Three-index conditions on a few orbitals: NS₂⁻ with S1–N–S2 at 165°, (14e, 10o)

The model geometry is C2v, with these bond lengths in Å: each N–S 1.65. Angle: S1–N–S2 122°. From there the angle S1–N–S2 is set to 165°. H is the Coulomb Hamiltonian of 14 electrons in the 10 natural orbitals of a ¹A₁ CASSCF/cc-pVDZ solution, with 13 inner orbitals (6 a₁, 1 a₂, 1 b₁, 5 b₂) kept full. This finite model is defined by its integrals in double precision, and its lower bounds say nothing about the continuum.

Orbitals (C2v labels; main atomic weights):
1 (a₁): mainly s; S 3s 84%, N 2s 11%
2 (b₂): mainly s; S 3s 86%
3 (a₁): nonbonding; N 2s 43%, N 2p 30%
4 (a₂): nonbonding π; S 3p 99%
5 (a₁): σ(N–S); N 2p 55%, S 3p 26%
6 (b₂): σ(N–S); N 2p 50%, S 3p 49%
7 (b₁): π(N–S); S 3p 54%, N 2p 45%
8 (b₁): π*(N–S); N 2p 54%, S 3p 46%
9 (a₁): σ*(N–S); S 3p 58%, N 2s 24%
10 (b₂): σ*(N–S); S 3p 46%, N 2p 41%

The determinant Φ with occupations |2222222000⟩ lies at −849.4153 hartree. E is H's lowest singlet eigenvalue, in millihartree (mEh) from there, and −E will be called the correlation energy. On which orbitals must T1 and T2′ be imposed to mend the DQG lower bound?

Energy bounds are rounded outwards (lower ones down, upper ones up). The gaps and percentages that follow come from the printed numbers.

⟨H⟩ is linear in the one- and two-electron density matrices (the moments), so its minimum under conditions that every state obeys is a lower bound, here certified in interval arithmetic. The minimizing moments are called the optimum. With annihilators a, occupations n = a†a and their total N, ⟨B†B⟩ ≥ 0 for any linear combination B of monomials aa (D), a†a† (Q) or a†a (G). For aaa (T1) or a†aa (T2), the three-electron terms cancel in ⟨B†B + BB†⟩ ≥ 0. T2′ is ⟨B†B + CC†⟩ ≥ 0, where C is of type a†aa and B adds single annihilators to it. The moments are spin-invariant, and obey the sum rules ⟨X(N − 14)⟩ = ⟨XS_z⟩ = 0 for X = 1 or a†a.

Full CI (1,294 ¹A₁ functions) gives a state Ψ with the leading weights |2222222000⟩ 0.915, |2222220200⟩ 0.013, |2220222200⟩ 0.011, |2222211101⟩ 0.010, |2222121110⟩ 0.0098, |2221212110⟩ 0.0087 and occupations 1.998, 1.998, 1.992, 1.963, 1.962, 1.961, 1.948, 0.097, 0.049, 0.031. Ψ proves E ≤ −113.395 and is numerically exact, so a lower bound's gap to that is its own slack. DQG gives E ≥ −129.56 in 0.7 s, a gap of 16.165 mEh, or 14% of the correlation energy.

Restricted to k orbitals, T1 and T2′ are matrices with one row for each operator, or k(2k² − k + 1) spin-adapted rows. The DQG optimum, with (uncertified) occupations 1.997, 1.997, 1.983, 1.951, 1.948, 1.958, 1.937, 0.132, 0.058, 0.039, violates them by over 10⁻⁵ on 2 of the 45 pairs, 23 of the 120 triples and 95 of the 210 quadruples of orbitals. An eigenvalue is the least value of a condition's mean square over B with coefficients of norm 1. Each line below adds the conditions on one of the most violated sets to DQG, or on all sets of a size at once, as separate matrices.
orbitals | rows | lowest eigenvalue | E ≥ | DQG gap closed
{3,5} | 14 | −0.00091 | −129.54 | 0.1%
{6,10} | 14 | −0.00021 | −129.55 | 0.1%
{3,5,9} | 48 | −0.0041 | −129.10 | 2.8%
{6,9,10} | 48 | −0.0021 | −129.38 | 1.1%
{5,6,9} | 48 | −0.0020 | −129.47 | 0.6%
{5,7,8,9} | 116 | −0.0062 | −129.25 | 1.9%
{5,6,9,10} | 116 | −0.0052 | −128.52 | 6.4%
{3,5,8,9} | 116 | −0.0050 | −128.96 | 3.7%
{3,5,9,10} | 116 | −0.0048 | −128.97 | 3.6%
all pairs | 630 | – | −129.54 | 0.1%
all triples | 5760 | – | −128.76 | 4.9%

Now grow the best of those quadruples, 5, 6 [σ(N–S)] and 9, 10 [σ*(N–S)], by adding each time the orbital that exposes the lowest eigenvalue. The DQG optimum violates T1 on the set. Take B₁ = a₁₀↑a₅↓a₅↑ and B₂ = a₉↑a₆↑a₅↓ (braces are anticommutators).
rounded mean of | Ψ | DQG
{B₁†, B₁} = n₅↑n₅↓n₁₀↑ + (1−n₅↑)(1−n₅↓)(1−n₁₀↑) = 1 − n₅↑ − n₅↓ − n₁₀↑ + n₅↑n₅↓ + n₅↑n₁₀↑ + n₅↓n₁₀↑ | 0.0194 | 0.0312
{B₂†, B₂} = n₅↓n₆↑n₉↑ + (1−n₅↓)(1−n₆↑)(1−n₉↑) | 0.0112 | 0.0006
{B₁†, B₂} = −[n₅↓ + (1−n₅↓)]a†₅↑a†₁₀↑a₉↑a₆↑ = −a†₅↑a†₁₀↑a₉↑a₆↑ | 0.0118 | 0.0115
In the last column the cross term's size exceeds the Cauchy–Schwarz limit √(0.0312×0.0006) = 0.0043. For B = B₁ − 2B₂, ⟨B†B + BB†⟩ = 0.0312 + 4×0.0006 − 4×0.0115 = −0.0124, against 0.0170 in Ψ.
The DQG optimum violates T2′ on the set. Take B₁ = a†₉↓a₁₀↑a₅↑ and B₂ = a†₉↓a₉↑a₆↑.
rounded mean of | Ψ | DQG
{B₁†, B₁} = n₅↑(1−n₉↓)n₁₀↑ + (1−n₅↑)n₉↓(1−n₁₀↑) = n₉↓ − n₅↑n₉↓ + n₅↑n₁₀↑ − n₉↓n₁₀↑ | 0.0176 | 0.0281
{B₂†, B₂} = n₆↑n₉↑(1−n₉↓) + (1−n₆↑)(1−n₉↑)n₉↓ | 0.0109 | 0.0026
{B₁†, B₂} = [(1−n₉↓) + n₉↓]a†₅↑a†₁₀↑a₉↑a₆↑ = a†₅↑a†₁₀↑a₉↑a₆↑ | −0.0118 | −0.0115
In the last column the cross term's size exceeds the Cauchy–Schwarz limit √(0.0281×0.0026) = 0.0085. For B = B₁ + 2B₂, ⟨B†B + BB†⟩ = 0.0281 + 4×0.0026 − 4×0.0115 = −0.0075, against 0.0140 in Ψ. With 116 rows on {5,6,9,10} (0.6 s), E ≥ −128.52: 6.4% of the DQG gap is closed.

Adding orbital 1, 2, 3, 4, 7 or 8 would expose an eigenvalue of −0.00045, −0.00095, −0.0051, −0.0011, −0.00070 or −0.0026, so 3 [nonbonding] is next. The previous optimum violates T1 on the enlarged set. Take B₁ = a₁₀↑a₆↑a₃↑ and B₂ = a₁₀↑a₉↑a₆↑.
rounded mean of | Ψ | optimum
{B₁†, B₁} = n₃↑n₆↑n₁₀↑ + (1−n₃↑)(1−n₆↑)(1−n₁₀↑) = 1 − n₃↑ − n₆↑ − n₁₀↑ + n₃↑n₆↑ + n₃↑n₁₀↑ + n₆↑n₁₀↑ | 0.00288 | 0.00037
{B₂†, B₂} = n₆↑n₉↑n₁₀↑ + (1−n₆↑)(1−n₉↑)(1−n₁₀↑) | 0.00034 | 0.00014
{B₁†, B₂} = −[n₆↑n₁₀↑ − (1−n₆↑)(1−n₁₀↑)]a†₃↑a₉↑ = (1 − n₆↑ − n₁₀↑)a†₃↑a₉↑ | −0.00006 | −0.00064
In the last column the cross term's size exceeds the Cauchy–Schwarz limit √(0.00037×0.00014) = 0.00023. For B = B₁ + B₂, ⟨B†B + BB†⟩ = 0.00037 + 0.00014 − 2×0.00064 = −0.00077, against 0.00310 in Ψ.
The previous optimum violates T2′ on the enlarged set. Take B₁ = a†₃↓a₉↑a₅↑ and B₂ = a†₃↓a₉↑a₃↑.
rounded mean of | Ψ | optimum
{B₁†, B₁} = (1−n₃↓)n₅↑n₉↑ + n₃↓(1−n₅↑)(1−n₉↑) = n₃↓ − n₃↓n₅↑ − n₃↓n₉↑ + n₅↑n₉↑ | 0.0040 | 0.0032
{B₂†, B₂} = n₃↑(1−n₃↓)n₉↑ + (1−n₃↑)n₃↓(1−n₉↑) | 0.0004 | 0.0017
{B₁†, B₂} = [(1−n₃↓)n₉↑ − n₃↓(1−n₉↑)]a†₅↑a₃↑ = −(n₃↓ − n₉↑)a†₅↑a₃↑ | 0.0003 | 0.0041
In the last column the cross term's size exceeds the Cauchy–Schwarz limit √(0.0032×0.0017) = 0.0023. For B = B₁ − B₂, ⟨B†B + BB†⟩ = 0.0032 + 0.0017 − 2×0.0041 = −0.0033, against 0.0038 in Ψ. With 230 rows on {3,5,6,9,10} (0.6 s), E ≥ −126.65: 18% of the DQG gap is closed.

Adding orbital 1, 2, 4, 7 or 8 would expose an eigenvalue of −0.0013, −0.0012, −0.0033, −0.0013 or −0.0021, so 4 [nonbonding π] is next. With 402 rows on {3,4,5,6,9,10} (1.2 s), E ≥ −126.49: 19% of the DQG gap is closed.

Adding orbital 1, 2, 7 or 8 would expose an eigenvalue of −0.0016, −0.0012, −0.0041 or −0.0047, so 8 [π*(N–S)] is next. The previous optimum violates T2′ on the enlarged set. Take B₁ = a†₄↓a₁₀↑a₉↑ and B₂ = a†₈↓a₁₀↑a₆↑.
rounded mean of | Ψ | optimum
{B₁†, B₁} = (1−n₄↓)n₉↑n₁₀↑ + n₄↓(1−n₉↑)(1−n₁₀↑) = n₄↓ − n₄↓n₉↑ − n₄↓n₁₀↑ + n₉↑n₁₀↑ | 0.9470 | 0.9440
{B₂†, B₂} = n₆↑(1−n₈↓)n₁₀↑ + (1−n₆↑)n₈↓(1−n₁₀↑) | 0.0054 | 0.0014
{B₁†, B₂} = −[n₁₀↑ + (1−n₁₀↑)]a†₈↓a†₉↑a₆↑a₄↓ = −a†₈↓a†₉↑a₆↑a₄↓ | −0.0467 | −0.0568
In the last column the cross term's size exceeds the Cauchy–Schwarz limit √(0.9440×0.0014) = 0.0364. For B = B₁ + 12B₂, ⟨B†B + BB†⟩ = 0.9440 + 144×0.0014 − 24×0.0568 = −0.2176, against 0.6038 in Ψ. With 644 rows on {3,4,5,6,8,9,10} (1.6 s), E ≥ −124.99: 28% of the DQG gap is closed.

Adding orbital 1, 2 or 7 would expose an eigenvalue of −0.0013, −0.0014 or −0.0073, so 7 [π(N–S)] is next. The previous optimum violates T2′ on the enlarged set. Take B₁ = a†₈↓a₁₀↑a₉↑, B₂ = a†₇↓a₉↑a₆↑ and B₃ = a†₄↓a₁₀↑a₆↑.
rounded mean of | Ψ | optimum
{B₁†, B₁} = (1−n₈↓)n₉↑n₁₀↑ + n₈↓(1−n₉↑)(1−n₁₀↑) = n₈↓ − n₈↓n₉↑ − n₈↓n₁₀↑ + n₉↑n₁₀↑ | 0.03631 | 0.04305
{B₂†, B₂} = n₆↑(1−n₇↓)n₉↑ + (1−n₆↑)n₇↓(1−n₉↑) | 0.01198 | 0.01207
{B₃†, B₃} = (1−n₄↓)n₆↑n₁₀↑ + n₄↓(1−n₆↑)(1−n₁₀↑) | 0.00523 | 0.00415
{B₁†, B₂} = −[n₉↑ + (1−n₉↑)]a†₇↓a†₁₀↑a₈↓a₆↑ = −a†₇↓a†₁₀↑a₈↓a₆↑ | 0.01060 | 0.01233
{B₁†, B₃} = [n₁₀↑ + (1−n₁₀↑)]a†₄↓a†₉↑a₈↓a₆↑ = a†₄↓a†₉↑a₈↓a₆↑ | 0.00642 | 0.00754
{B₂†, B₃} = −[n₆↑ + (1−n₆↑)]a†₄↓a†₉↑a₁₀↑a₇↓ = −a†₄↓a†₉↑a₁₀↑a₇↓ | −0.00162 | −0.00330
For B = B₁ − 2B₂ − 3B₃, the last column gives ⟨B†B + BB†⟩ = 0.04305 + 4×0.01207 + 9×0.00415 − 4×0.01233 − 6×0.00754 − 12×0.00330 = −0.00548, against 0.03094 in Ψ. With 968 rows on {3,4,5,6,7,8,9,10} (2.3 s), E ≥ −120.56: 56% of the DQG gap is closed.

Adding orbital 1 or 2 would expose an eigenvalue of −0.0030 or −0.0028, so 1 [mainly s] is next. With 1,386 rows on {1,3,4,5,6,7,8,9,10} (5.1 s), E ≥ −118.19: 70% of the DQG gap is closed.

Orbital 2 [mainly s] comes last. With 1,910 rows on {1,2,3,4,5,6,7,8,9,10} (10 s), E ≥ −114.394: 94% of the DQG gap is closed, and 0.999 mEh (0.88% of the correlation energy) is left.

So 8 of the 10 orbitals, with 51% of the rows, bring 59% of what all 10 gain.